Exactly solvable pieces for the mixed-spin (1/2, 5/2) Heisenberg model on a modulated hyperoctagon lattice, J = (3/4, 1, −3/4)

Spins 1/2 (A, B and D sites) and 5/2 (C sites) sit on an infinite hyperoctagon lattice with a periodic pattern of couplings. Its 3D cell has eight sites (A1 to A3, B, C1 to C3, D), and D(0,1,0) is D shifted by (0,1,0) cells. Each cell's twelve bonds form three symmetry classes:
class 1, J₁ = 3/4: A1–B, A2–B, A3–B (making three-arm stars)
class 2, J₂ = 1: C1–D(0,1,0), C2–D, C3–D(1,0,1) (making three-arm stars)
class 3, J₃ = −3/4: A1–C1, A1–C2, A2–C2(1,0,0), A2–C3, A3–C1(0,0,1), A3–C3(0,1,0) (making chains)
H = Σ J Sᵢ·Sⱼ counts each bond once, with ħ = 1. Bound the ground-state energy per site, e.

Decimal bounds are rounded outwards (lower ones down, upper ones up). Gaps and percentages come from the printed numbers.

Let cₖ be the mean of ⟨S·S⟩ over class k. The classes have 3/8, 3/8 and 3/4 bonds per site, so e = (9/32)c₁ + (3/8)c₂ − (9/16)c₃. An operator inequality on a small piece, averaged over its symmetry copies, constrains c₁, c₂ and c₃ in any state. Minimizing e under such constraints gives a lower bound. A piece's sites are numbered as listed, and a sum of spins shares its letter with its quantum number.

Single bonds allow −3/4 ≤ c₁ ≤ 1/4 for spins 1/2 and 1/2 and −7/4 ≤ c₂, c₃ ≤ 5/4 for spins 1/2 and 5/2, so e ≥ −201/128, with the optimum c = (−3/4, −7/4, 5/4).

Stars.
(a) On the three-arm star {B, A1, A2, A3}, K = S₂+S₃+S₄ and T = S₁+K give S₁·K = (1/2)T(T+1) − (1/2)K(K+1) − 3/8, with minimum −5/4 at (K, T) = (3/2, 1) (next −3/4 at (1/2, 0), then 1/4 at (1/2, 1)). Its three bonds of class 1 give 3c₁ ≥ −5/4, which the last optimum's −9/4 violates.
(b) On the three-arm star {D, C2, C1(0,−1,0), C3(−1,0,−1)}, K = S₂+S₃+S₄ and T = S₁+K give S₁·K = (1/2)T(T+1) − (1/2)K(K+1) − 3/8, with minimum −17/4 at (K, T) = (15/2, 7) (next −15/4 at (13/2, 6), then −13/4 at (11/2, 5)). Its three bonds of class 2 give 3c₂ ≥ −17/4, which the last optimum's −21/4 violates.
By c₃ ≤ 5/4, (a) and (b), e = (9/16)(−c₃) + (3/32)(3c₁) + (1/8)(3c₂) ≥ −45/64 − 15/128 − 17/32 = −173/128, now at c = (−5/12, −17/12, 5/4).

Trial states give upper bounds.
Put B and D down and A1, A2, A3, C1, C2 and C3 up in every cell. Then 3 of 3, 3 of 3 and 0 of 6 bonds are antiparallel, so c = (−1/4, −5/4, 5/4) and e ≤ −159/128 < −1.2421.
On each antiparallel bond, with i up and j down, now apply exp(−2iθ SˣᵢSʸⱼ), and write s = sin θ, u = cos θ. These gates commute, and a partner of spin S shortens a site's mean spin by u^(2S). Summing 2S over a site's partners gives m = 1 (A1, A2, A3, C1, C2, C3), 3 (B) and 15 (D). With g = uᵐ⁻¹, a gated bond's ⟨S·S⟩ is multiplied by gᵢgⱼ + s(gᵢ + gⱼ), and any other's by u^(2S) for each partner that its ends don't share:
  c₁ = −(1/4)u² − (1/4)s − (1/4)su²
  c₂ = −(5/4)u¹⁴ − (5/4)s − (5/4)su¹⁴
  c₃ = (5/4)u²
At s = 0.12, c ≈ (−0.3060, −1.4148, 1.232) and e ≤ −1.3096.

Each row keeps the pieces above it, except in the last column. Gaps run from the exact fractions above to the −1.3096 of the gated state, relative to its magnitude.
pieces added | inequalities kept for these pieces (the strongest for each left side) | e ≥ | gap | e ≥ from these and single bonds
single bonds | 6 | −1.5704 | 20% | −1.5704
stars | 7 | −1.3516 | 3.2% | −1.3516
Of the inequalities kept in all rows together, five aren't printed above, as no bound in the table needs them.

So −1.3516 ≤ e ≤ −1.3096. The gated state leaves slack 0.0180 in c₃ ≤ 5/4, 0.3320 in (a) and 0.0056 in (b). Multiplied by 9/16, 3/32 and 1/8, that is 24%, 74% and 2% of the gap of 0.0420. With e ≤ −1.3096, the inequalities above force −0.417 ≤ c₁ ≤ −0.267; −1.417 ≤ c₂ ≤ −1.304; c₃ ≥ 1.175. Separable pairs have c₁ ≥ −1/4 and c₂ ≥ −5/4, so there are entangled bonds in classes 1 and 2.